A particle in a polyomino of 20 squares

· A B C D ·
· E F G H I
J K L M N O
P Q R S T ·

A to T are unit squares. Bound the lowest eigenvalue λ of the continuum −∇² in the lettered region, with ψ = 0 on its walls. Where is the coarse lower bound's slack?

Bounds are rounded outwards (lower ones down, upper ones up). Gaps come from the printed bounds.

Enlarging the region lowers λ, so the enclosing 6×4 box gives λ ≥ π²(1/36 + 1/16) ≥ 0.8910. Rounding it into a disc of the same area 20 also lowers it (Faber–Krahn), so λ ≥ 2.4048²π/20 ≥ 0.9084. Along a wall-to-wall chord of length ℓ, the kinetic energy is at least π²/ℓ² per unit probability. Summed over the axis-parallel chords through a point, 1/ℓ² is 1/36 + 1/16 = 13/144 in K, L, M and N; 1/25 + 1/16 = 41/400 in E, F, G, H, Q, R, S and T; 1/16 + 1/16 = 1/8 in A, B, C and D; 1/36 + 1/4 = 5/18 in J and O; 1/25 + 1/4 = 29/100 in I and P. So λ ≥ 13π²/144 ≥ 0.8910.

The inscribed 4×4 rectangle ABCDEFGHKLMNQRST gives λ ≤ π²/8 ≤ 1.234. A better trial state mixes the normalized ground states of three rectangles, each extended by zero: u₁ on ABCDEFGHKLMNQRST (4×4, level 1.234), u₂ on EFGHIKLMNO (5×2, level 2.863) and u₃ on JKLMNPQRST (5×2, level 2.863). Where they overlap, (∫uᵢuⱼ, ∫∇uᵢ·∇uⱼ) is (0.789, 0.799) for u₁u₂; (0.558, 0.565) for u₁u₃; (0.265, −0.597) for u₂u₃. These are rounded to the safe side, and ψ = 5u₁ + u₂ + u₃ has ∫ψ² ≥ 41 and ∫|∇ψ|² ≤ 49.022, so λ ≤ 1.196.

Hersch's method gives each shared edge its own number p, and adds p∫ψ² over that edge to the energy on one side and −p∫ψ² on the other, which changes nothing in total. Each square then separates into intervals with these Robin coefficients at their ends (∞ at walls), and λ is at least the lowest square's level. The table gives each interval's two coefficients and its ground state, with rounded constants and coordinates measured within the square, and adds up the exact levels, each rounded down.

square | x ends: ground state | y ends: ground state | level ≥
A | (∞, −0.81): sin(0.741x) | (−0.82, ∞): sin(0.722(1−y)) | 0.548 + 0.520 = 1.068
B | (0.81, −0.07): cos(0.738x − 0.83) | (−0.82, ∞): sin(0.722(1−y)) | 0.543 + 0.520 = 1.063
C | (0.07, 0.45): cos(0.684x − 0.10) | (−0.79, ∞): sin(0.777(1−y)) | 0.467 + 0.604 = 1.071
D | (−0.45, ∞): sin(1.22(1−x)) | (−1.13, ∞): sinh(0.633(1−y)) | 1.479 − 0.401 = 1.078
E | (∞, −0.68): sin(0.949x) | (−0.35, 0.82): sin(0.397(1−y) + 0.45) | 0.900 + 0.157 = 1.057
F | (0.68, −0.06): cos(0.691x − 0.78) | (−0.04, 0.82): cos(0.767y + 0.052) | 0.477 + 0.587 = 1.064
G | (0.06, 0.44): cos(0.670x − 0.089) | (−0.01, 0.79): cos(0.779y + 0.013) | 0.449 + 0.607 = 1.056
H | (−0.44, 1.43): sin(0.520(1−x) + 0.35) | (−0.01, 1.13): cos(0.892y + 0.011) | 0.270 + 0.794 = 1.064
I | (−1.43, ∞): sinh(1.19(1−x)) | (0, ∞): cos(πy/2) | −1.407 + 2.467 = 1.060
J | (∞, −1.72): sinh(1.58x) | (0.63, ∞): sin(1.89(1−y)) | −2.497 + 3.580 = 1.083
K | (1.72, −0.55): sin(0.401x + 0.23) | (0.65, 0.35): cos(0.952y − 0.60) | 0.160 + 0.905 = 1.065
L | (0.55, −0.04): cos(0.644x − 0.71) | (0.75, 0.04): cos(0.802y − 0.75) | 0.415 + 0.642 = 1.057
M | (0.04, 0.45): cos(0.659x − 0.061) | (0.78, 0.01): cos(0.791y − 0.78) | 0.434 + 0.625 = 1.059
N | (−0.45, 1.43): sin(0.503(1−x) + 0.34) | (1.12, 0.01): cos(0.903y − 0.89) | 0.252 + 0.815 = 1.067
O | (−1.43, ∞): sinh(1.19(1−x)) | (∞, 0): sin(πy/2) | −1.407 + 2.467 = 1.060
P | (∞, −0.99): sin(0.173x) | (∞, −0.63): sin(1.02y) | 0.029 + 1.031 = 1.060
Q | (0.99, −0.45): sin(0.283x + 0.28) | (∞, −0.65): sin(0.990y) | 0.080 + 0.979 = 1.059
R | (0.45, −0.03): cos(0.596x − 0.65) | (∞, −0.75): sin(0.845y) | 0.355 + 0.713 = 1.068
S | (0.03, 0.46): cos(0.657x − 0.046) | (∞, −0.78): sin(0.795y) | 0.431 + 0.631 = 1.062
T | (−0.46, ∞): sin(1.21(1−x)) | (∞, −1.12): sinh(0.607y) | 1.455 − 0.369 = 1.086

Hence λ ≥ 1.056, set by G. Subdividing tightens this. Each row below uses the optimal p on its grid for the lower bound, and Rayleigh–Ritz with piecewise biquadratic functions for the upper one. Graded parts grow as 1:3:5:… from both ends.

parts per side | numbers p | functions | lower | upper | gap/upper | time
1 | 30 | 61 | 1.062 | 1.101 | 3.5% | 7 ms
2 equal | 140 | 281 | 1.077 | 1.097 | 1.8% | 20 ms
4 equal | 600 | 1201 | 1.0859 | 1.0950 | 0.83% | 50 ms
8 equal | 2480 | 4961 | 1.0903 | 1.0944 | 0.37% | 0.2 s
8 graded | 2480 | 4961 | 1.0919 | 1.0941 | 0.20% | 0.3 s
16 graded | 10080 | 20161 | 1.09334 | 1.09394 | 0.055% | 2.0 s

The certificate's 1.056 closes 80% of the gap between Faber–Krahn's 0.9084 and the upper bound 1.09394.

With undivided squares, the best p makes all 20 levels equal, and their Lagrange multipliers act as probabilities. On the best trial state the 20 inequalities have a total slack of 1.09394 − 1.062 ≈ 0.032. The shares, uncertified, are:

square | multiplier | trial probability | slack
M | 15.6% | 16.0% | 0.4%
G | 15.3% | 15.7% | 0.4%
L | 14.4% | 14.9% | 0.6%
F | 13.5% | 13.9% | 0.3%
N | 6.7% | 6.3% | 23.6%
H | 6.7% | 6.2% | 23.2%
K | 5.2% | 4.9% | 27.8%
S | 3.5% | 3.5% | 0.4%
R | 3.4% | 3.5% | 0.1%
C | 3.3% | 3.3% | 0.4%
E | 3.3% | 3.3% | 4.2%
B | 2.8% | 3.0% | <0.1%
Q | 1.5% | 1.4% | 0.8%
T | 1.1% | 1.0% | 3.4%
D | 1.1% | 1.0% | 3.3%
A | 0.6% | 0.6% | <0.1%
O | 0.7% | 0.5% | 3.5%
I | 0.7% | 0.5% | 3.4%
J | 0.4% | 0.3% | 3.9%
P | 0.2% | 0.2% | 0.3%